A particle in a convex quadrilateral

The vertices are A(0, 0), B(5, 0), C(4, 2) and D(0, 1). Bound the lowest eigenvalue λ of the continuum −∇² with hard walls.

Bounds are rounded outwards (lower ones down, upper ones up), and mean energies are rounded up. Gaps come from the printed bounds.

Each side has a linear function d that vanishes on it, and a point's distance from it is d/|∇d|.

side | function | length | value at (3, 1) | length/distance
AB | d₁ = y | 5 | 1 | 5
BC | d₂ = 10 − 2x − y | √5 | 3 | 5/3
CD | d₃ = x + 4 − 4y | √17 | 3 | 17/3
DA | d₄ = x | 1 | 3 | 1/3

The area is S = 7, the perimeter P = 12.359, and the last column adds up to Q = 12.667. As 9d₁ + d₂ + 2d₃ = 18, the inradius is R ≤ 18/(9 + √5 + 2√17) ≤ 0.9240. With j = 2.4048255… the first zero of J₀, the classical inequalities for convex regions give:

name | inequality | bound
Hersch | λ ≥ (π/2R)² | 2.889
Makai | λ ≥ (πP/4S)² | 1.922
Faber–Krahn | λ ≥ πj²/S | 2.595
Pólya–Szegő | λ ≤ j²Q/2S | 5.233
Pólya | λ ≤ (πP/2S)² | 7.692

Next, |∇ψ|² = (1/2)(∂xψ)² + (1/11)(∂xψ + 3∂yψ)² + (1/22)(3∂xψ − 2∂yψ)². The longest chords in these directions are 5×(1, 0) (between B and A), (2/3)×(1, 3) (between C and (10/3, 0)) and (9/11)×(3, −2) (between B and (28/11, 18/11)). On a chord t×v, the squared derivative along v costs at least π²/t², so λ ≥ π²(1/50 + 9/44 + 11/162) ≥ 2.886.

Barta's bound is the infimum of −∇²φ/φ for a positive φ. With φ = d₁ d₂^0.8 d₃^0.8 d₄^0.8 that ratio is

0.8/d₂² + 2.72/d₃² + 0.16/d₄² + 1.6/(d₁d₂) + 6.4/(d₁d₃) − 2.56/(d₂d₃) + 2.56/(d₂d₄) − 1.28/(d₃d₄).

Exact Bernstein coefficients on 21 triangles show it to be at least 2.87. At (3.2, 0.9), where d = (0.9, 2.7, 3.6, 3.2), it is 2.891. This bound is below Hersch's.

Crouzeix–Raviart elements prove λ₂ ≥ 6.48, so Temple's bound is mean − variance/(6.48 − mean). The trial states are d₁d₂d₃d₄ times a polynomial. The mean energy and variance below belong to the polynomial that is best for Temple, and Rayleigh's upper bound has its own.

degree | terms | mean | variance | Temple | Rayleigh | gap/Rayleigh | time
0 | 1 | 4.5626 | 6.664 | 1.087 | 4.5626 | 76% | 5 ms
1 | 3 | 4.474 | 3.06 | 2.948 | 4.414 | 33% | 6 ms
2 | 6 | 4.319 | 0.3523 | 4.155 | 4.297 | 3.3% | 8 ms
4 | 15 | 4.314 | 0.10 | 4.267 | 4.279 | 0.28% | 10 ms
6 | 28 | 4.28935 | 0.037 | 4.2724 | 4.2781 | 0.13% | 20 ms
8 | 45 | 4.2812 | 0.014 | 4.2748 | 4.2781 | 0.077% | 30 ms

Lehmann–Goerisch with 421 quintic finite-element functions gives 4.277994 ≤ λ ≤ 4.277996. At D, with 104.0°, ψ grows as r^1.73, but these polynomials as r².